Delsarte–Yudin and Cohn–Woo three-point bounds for 20 particles on the sphere S² with the logarithmic repulsion −ln r

N = 20 classical particles lie on the unit sphere in ℝ³, and r is the chord between two. The energy E sums −ln r over all 190 pairs, and E₀ is its minimum.

Bounds are rounded outwards (lower ones down, upper ones up). The percentages that pairs and triples leave or close come from the printed bounds, and shares of the slack are rounded so that they add up.

With t = x·y = 1 − r²/2, a pair has f(t) = −½ ln(2 − 2t). The zonal polynomials of S² are P₁ = t, P₂ = (3t² − 1)/2, P₃ = (5t³ − 3t)/2, P₄ = (35t⁴ − 30t² + 3)/8, P₅ = (63t⁵ − 70t³ + 15t)/8, P₆ = (231t⁶ − 315t⁴ + 105t² − 5)/16, … By the addition theorem, each structure factor S_k = 1 + (1/10) Σ_pairs P_k(t) is a sum of squares. For h = Σ c_k P_k,
E = 200 c₀ − 10 h(1) + Σ_pairs (f − h) + 10 Σ_(k≥1) c_k S_k,
so E₀ ≥ 200 c₀ − 10 h(1) if h ≤ f and c₁, c₂, … ≥ 0.

Where should h touch f? The uniform moments are ⟨t^j⟩ = 0, 1/3, 0, 1/5, 0, 1/7, 0, … If S₁ to S_m vanished, a particle's 19 partners would have Σ t^j = 20⟨t^j⟩ − 1 = −1, 17/3, −1, 3, −1, 13/7, −1, … up to j = m. Rule m, the Gauss or Radau quadrature for these sums, puts w partners at each root t of a polynomial. As f's derivatives are nonnegative, its Hermite interpolant there is an h ≤ f. Each has c_k ≥ 0, and proves E₀ ≥ 10 Σ w f. The last column is the rule's own 1 + Σ w P_(m+1)(t), which no real configuration can make negative. All entries are calculated from the unrounded t and w.
m | polynomial | t (w) | f(t) | lower bound | S_(m+1)
1 | 19t + 1 | −1/19 (19) | −0.3722 | −70.8 | −8.4
2 | (t + 1)(27t − 7) | −1 (4.71), 7/27 (14.29) | −0.6931, −0.1965 | −60.71 | −8.6
3 | 24t² + 3t − 7 | −0.606 (9.33), 0.481 (9.67) | −0.5835, −0.01849 | −56.22 | −5.3
4 | (t + 1)(35t² − 8t − 7) | −1 (2.04), −0.347 (9.46), 0.576 (7.5) | −0.6931, −0.4956, 0.08229 | −54.821 | −4.8
5 | 55t³ + 15t² − 27t − 3 | −0.801 (4.92), −0.107 (8.09), 0.635 (5.99) | −0.6407, −0.3975, 0.1577 | −54.217 | −2.4
6 | (t + 1)(7t³ − 3t) | −1 (1), −0.655 (5.44), 0 (7.11), 0.655 (5.44) | −0.6931, −0.5984, −0.3466, 0.1850 | −54.0808 | 0
The rule for m = 7 is the same. Rule 6 has S₈ = 7.3, S₉ = 0, S₁₀ = −0.81, S₁₁ = 0, S₁₂ = 1.1. Imposing S_k ≥ 0 up to k = 22 gives −54.0718.

For an explicit h of degree 5, round the nodes to −0.8, −0.8, −0.1, −0.1, 0.6, 0.6 (doubled where h is tangent). Calculated unrounded and shown to 5 decimals, f's divided differences are
order 0: −0.64047, −0.64047, −0.39423, −0.39423, 0.11157, 0.11157
order 1: 0.27778, 0.35177, 0.45455, 0.72257, 1.25
order 2: 0.1057, 0.14682, 0.3829, 0.75347
order 3: 0.05875, 0.16862, 0.52939
order 4: 0.07848, 0.25769
order 5: 0.12801
h = −0.64047 + 0.27778(t + 0.8) + 0.1057(t + 0.8)² + 0.05875(t + 0.8)²(t + 0.1) + 0.07848(t + 0.8)²(t + 0.1)² + 0.12801(t + 0.8)²(t + 0.1)²(t − 0.6)
= −0.34683 + 0.49496t + 0.22563t² + 0.18594t³ + 0.23209t⁴ + 0.12801t⁵
= −0.2252 + 0.66138 P₁ + 0.28304 P₂ + 0.13127 P₃ + 0.05305 P₄ + 0.01625 P₅.
Here f − h = (t + 0.8)²(t + 0.1)²(t − 0.6)² f⁽⁶⁾(ξ)/720 ≥ 0, h(1) = 0.9198 and E₀ ≥ −54.24.

Could real particles follow rule 6? Call its shells A, B, C, D. The polynomials ℓ_a = Σ ℓ_ak P_k that are 1 on shell a and 0 on the others are −0.3 P₁ − 0.7 P₃, 0.3889 − 0.1846 P₁ + 0.7778 P₂ + 1.3513 P₃, 0.2222 − 0.4 P₁ − 1.5556 P₂ − 0.9333 P₃, 0.3889 + 0.8846 P₁ + 0.7778 P₂ + 0.282 P₃. Sums of their products would be uniform averages, so a pair in shell c, at t, would carry 20 Σ ℓ_ak ℓ_bk P_k(t)/n_k − ℓ_a(1)δ_bc − ℓ_b(1)δ_ac triangles with the other sides a and b, where n_k = 1, 3, 5, 7 counts harmonics. The table uses the unrounded t and ℓ, and takes each triangle on one of its sides.
ab on c | Gram determinant | count
AA on A | −4 | 0
AB on A | −2.738 | 0
AC on A | −1 | 0
AD on A | −0.119 | 0
BB on A | −1.714 | 0
BC on A | −0.429 | 0
BD on A | 0 | 5.444
CC on A | 0 | 7.111
CD on A | −0.429 | 0
DD on A | −1.714 | 0
BB on B | −0.847 | 0.019
BC on B | 0.143 | 2.37
BD on B | 0.275 | 2.055
CC on B | 0.571 | 2.37
CD on B | 0.143 | 2.37
DD on B | −0.847 | 0.019
CC on C | 1 | 1.481
CD on C | 0.571 | 1.815
DD on C | 0.143 | 1.815
DD on D | 0.275 | 2.055
The count is positive, although a negative determinant forbids the triangle, for BB on B and DD on B.

For three distinct particles x, y, z let u = x·y, v = x·z, p = y·z − uv and q = (1 − u²)(1 − v²). The zonal polynomials of the azimuths about x become Q₀ = 1, Q₁ = p, Q₂ = 2p² − q, Q₃ = 4p³ − 3pq, Q₄ = 8p⁴ − 8p²q + q², Q₅ = 16p⁵ − 20p³q + 5pq², … Averaged over triples, M_k[i, j] = 18⟨u^i v^j Q_k⟩ + ⟨u^(i+j) (1 − u²)^k⟩ is positive semidefinite, by the same addition theorem, and the Gram determinant requires q ≥ p². A semidefinite program adds this up to total degree D, and interval arithmetic verifies its bound.
D | moments | nearest shells t (w) with w > 0.06, uncertified | lower bound | seconds
12 | 101 | …, −1 (0.7), −0.67 (5.2), −0.12 (2.8), 0.06 (4.6), 0.66 (5.4) | no gain | 1.5
14 | 146 | …, −0.2 (1.3), −0.003 (4.9), 0.18 (1.3), 0.6 (0.4), 0.66 (4.9) | −54.0588 | 2.8
16 | 203 | …, −0.12 (3.2), 0.09 (4), 0.5 (0.4), 0.66 (4.8), 0.72 (0.2) | −54.0433 | 8.5

The best of 1000 numerical descents has, numerically, the point group D3h, 4 kinds of site (6 + 6 + 6 + 2) and the Delaunay coordinations 5 (×12), 6 (×8), with t from −1 to 0.698. Its verified energy gives −54.0433 ≤ E₀ ≤ −54.0111. Random positions average −36.70, so the correlation energy (the amount that the upper bound saves) is 17.31. Pairs alone leave 0.35% of the correlation energy. Triples close 0% of that at D = 12, 21.4% at D = 14 and 47.0% at D = 16, leaving 0.19%.

At D = 16 the gain over pairs (uncertified) falls to 48% without M₁, 63% without M₂, 57% without M₃, 67% without M₄ and 63% without M₅. It stays above 95% without any one of q ≥ p² and M₀. These tests don't cover the other constraints. S₁ to S₁₀ are 0, 0.00013, 0, 0.00026, 0.00015, 0.068, 0.75, 5.4, 0.70, 0.12 in the relaxed optimum (where 0 means under 10⁻⁴) and 0, 1.6×10⁻⁵, 0.0010, 0.0041, 0.00023, 0.17, 0.93, 4.8, 0.71, 0.092 in the trial. On the trial, the certificate's slack comes from penalized triangles (69%), M₁ (8%), M₂ (6%) and smaller terms (17%). No pair's slack can exceed the gap, so interval bounds on it show that a ground state has every r ≥ 0.36.